Three quarks of masses 5, 5 and 8 with a Coulomb strength of 1/4

In the 3D continuum (ħ = 1), with no exchange symmetry imposed, H = p₁²/10 + p₂²/10 + p₃²/16 + Σ (rᵢⱼ − 1/(4rᵢⱼ)). Bound the lowest energy E at zero total momentum.

Final and intermediate bounds are rounded outwards (lower ones down, upper ones up), with their coefficients rounded in the safe direction. Gaps come from the printed numbers.

1. Sharing the kinetic energy. Each of these momenta is conjugate to its pair's separation, and is squared using p₁ + p₂ + p₃ = 0:
k₁₂ = p₁/2 − p₂/2, k₁₂² = p₁²/2 + p₂²/2 − p₃²/4
k₁₃ = 0.6p₁ − 0.4p₃, k₁₃² = 0.6p₁² − 0.24p₂² + 0.4p₃²
k₂₃ = 0.6p₂ − 0.4p₃, k₂₃² = −0.24p₁² + 0.6p₂² + 0.4p₃²
The kinetic energy is at least 23k₁₂²/196 + 45k₁₃²/392 + 45k₂₃²/392, term by term:
p₁²: (1/2)(23/196) + 0.6·(45/392) − 0.24·(45/392) = 0.1
p₂²: (1/2)(23/196) − 0.24·(45/392) + 0.6·(45/392) = 0.1
p₃²: −(1/4)(23/196) + 0.4·(45/392) + 0.4·(45/392) = 1/16

2. The pairs. H is at least the sum of three pair Hamiltonians, each its ak² plus its potential. If φu > 0 and Q = r(h − ε)(φu)/φ ≥ 0, then h ≥ ε, by Barta's inequality. The polynomial u is the series solution of Q = 0, cut off and rounded down.
As 23/196 ≥ 1/8.53, pair 12 is at least h/8.53, with h = −∇² − 2.1325/r + 8.53r.
ε = 5.49, φ = exp(−4.4r): Q = −ru″ − (2 − 8.8r)u′ + (6.6675 − 24.85r + 8.53r²)u.
Then u = 1 + 3.333r + 4.450r² + 2.807r³ gives Q ≥ 0.0015 + 0.0031775r + 0.011325r² + 10.668r³ − 31.796r⁴ + 23.943r⁵ ≥ 0, as 31.796² ≤ 4·10.668·23.943.
As 45/392 ≥ 1/8.72, pairs 13 and 23 are each at least h/8.72, with h = −∇² − 2.18/r + 8.72r.
ε = 5.50, φ = exp(−4.4r): Q = −ru″ − (2 − 8.8r)u′ + (6.62 − 24.86r + 8.72r²)u.
Then u = 1 + 3.31r + 4.363r² + 2.675r³ gives Q ≥ 0.0022r + 0.00526r² + 8.7275r³ − 28.456r⁴ + 23.326r⁵ ≥ 0, as 28.456² ≤ 4·8.7275·23.326.
So E ≥ 5.49/8.53 + 5.50/8.72 + 5.50/8.72 ≥ 1.905.

3. A Gaussian. Take ψ = exp(−(2r₁₂² + 3r₁₃² + 3r₂₃²)/2), and read its coefficients as conductances, with Laplacian
L = [5, −2, −3; −2, 5, −3; −3, −3, 6].
With node 3 grounded, its inverse is [5, 2; 2, 5]/21.
The resistances Rᵢⱼ are 6 (12), 5 (13) and 5 (23), over 21. Each component of rᵢⱼ has the variance Rᵢⱼ/2, so ⟨r⟩ = 2√(R/π) and ⟨1/r⟩ = 2/√(πR), while ⟨pᵢ²⟩ = 3Lᵢᵢ/2. The kinetic energy is (3/4)(5/5 + 5/5 + 6/8) = 33/16, Σ⟨1/r⟩ = 2√(21/π)·(1/√6 + 1/√5 + 1/√5) ≥ 6.7359, and Σ⟨r⟩ = 2(√6 + √5 + √5)/√(21π) ≤ 1.7044.

4. The upper bound. Stretching that state by t gives ⟨H⟩ ≤ 33/(16t²) + 1.7044t − 1.6839/t. At t = 1.1, E ≤ 2.049.

Result: 1.905 ≤ E ≤ 2.049. The gap is 8.5% of the trial state's kinetic energy, (33/16)/1.1² ≈ 1.70. Exact pair levels, which guided each ε, would give 1.958, and a basis of Gaussians gives 1.988 (both uncertified).

Second case. With no exchange symmetry imposed, H = p₁²/10 + p₂²/10 + p₃²/16 + Σ (rᵢⱼ − 0.6/rᵢⱼ).

1. Sharing the kinetic energy.
k₁₂ = p₁/2 − p₂/2, k₁₂² = p₁²/2 + p₂²/2 − p₃²/4
k₁₃ = 0.58p₁ − 0.42p₃, k₁₃² = 0.58p₁² − 0.2436p₂² + 0.42p₃²
k₂₃ = 0.58p₂ − 0.42p₃, k₂₃² = −0.2436p₁² + 0.58p₂² + 0.42p₃²
The kinetic energy is at least 0.125k₁₂² + 0.111k₁₃² + 0.111k₂₃², term by term:
p₁²: (1/2)·0.125 + 0.58·0.111 − 0.2436·0.111 ≤ 0.1
p₂²: (1/2)·0.125 − 0.2436·0.111 + 0.58·0.111 ≤ 0.1
p₃²: −(1/4)·0.125 + 0.42·0.111 + 0.42·0.111 ≤ 1/16

2. The pairs.
As 0.125 ≥ 1/8, pair 12 is at least h/8, with h = −∇² − 4.8/r + 8r.
ε = −1.66, φ = exp(−4.5r): Q = −ru″ − (2 − 9r)u′ + (4.2 − 18.59r + 8r²)u.
Then u = 1 + 2.1r + 1.52r² gives Q ≥ 0.01r + 2.705r² − 11.46r³ + 12.16r⁴ ≥ 0, as 11.46² ≤ 4·2.705·12.16.
As 0.111 ≥ 1/9.01, pairs 13 and 23 are each at least h/9.01, with h = −∇² − 5.406/r + 9.01r.
ε = −3.11, φ = exp(−4.8r): Q = −ru″ − (2 − 9.6r)u′ + (4.194 − 19.93r + 9.01r²)u.
Then u = 1 + 2.097r + 1.499r² gives Q ≥ 0.002018r + 2.2843r² − 10.982r³ + 13.505r⁴ ≥ 0, as 10.982² ≤ 4·2.2843·13.505.
So E ≥ −1.66/8 − 3.11/9.01 − 3.11/9.01 ≥ −0.898.

3. A Gaussian. As in the last case.

4. The upper bound. Stretching that state by t gives ⟨H⟩ ≤ 33/(16t²) + 1.7044t − 4.0415/t. At t = 0.8, E ≤ −0.465.

Result: −0.898 ≤ E ≤ −0.465. The gap is 13.4% of the trial state's kinetic energy, (33/16)/0.8² ≈ 3.22. Exact pair levels would give −0.844, and a basis of Gaussians gives −0.718 (both uncertified).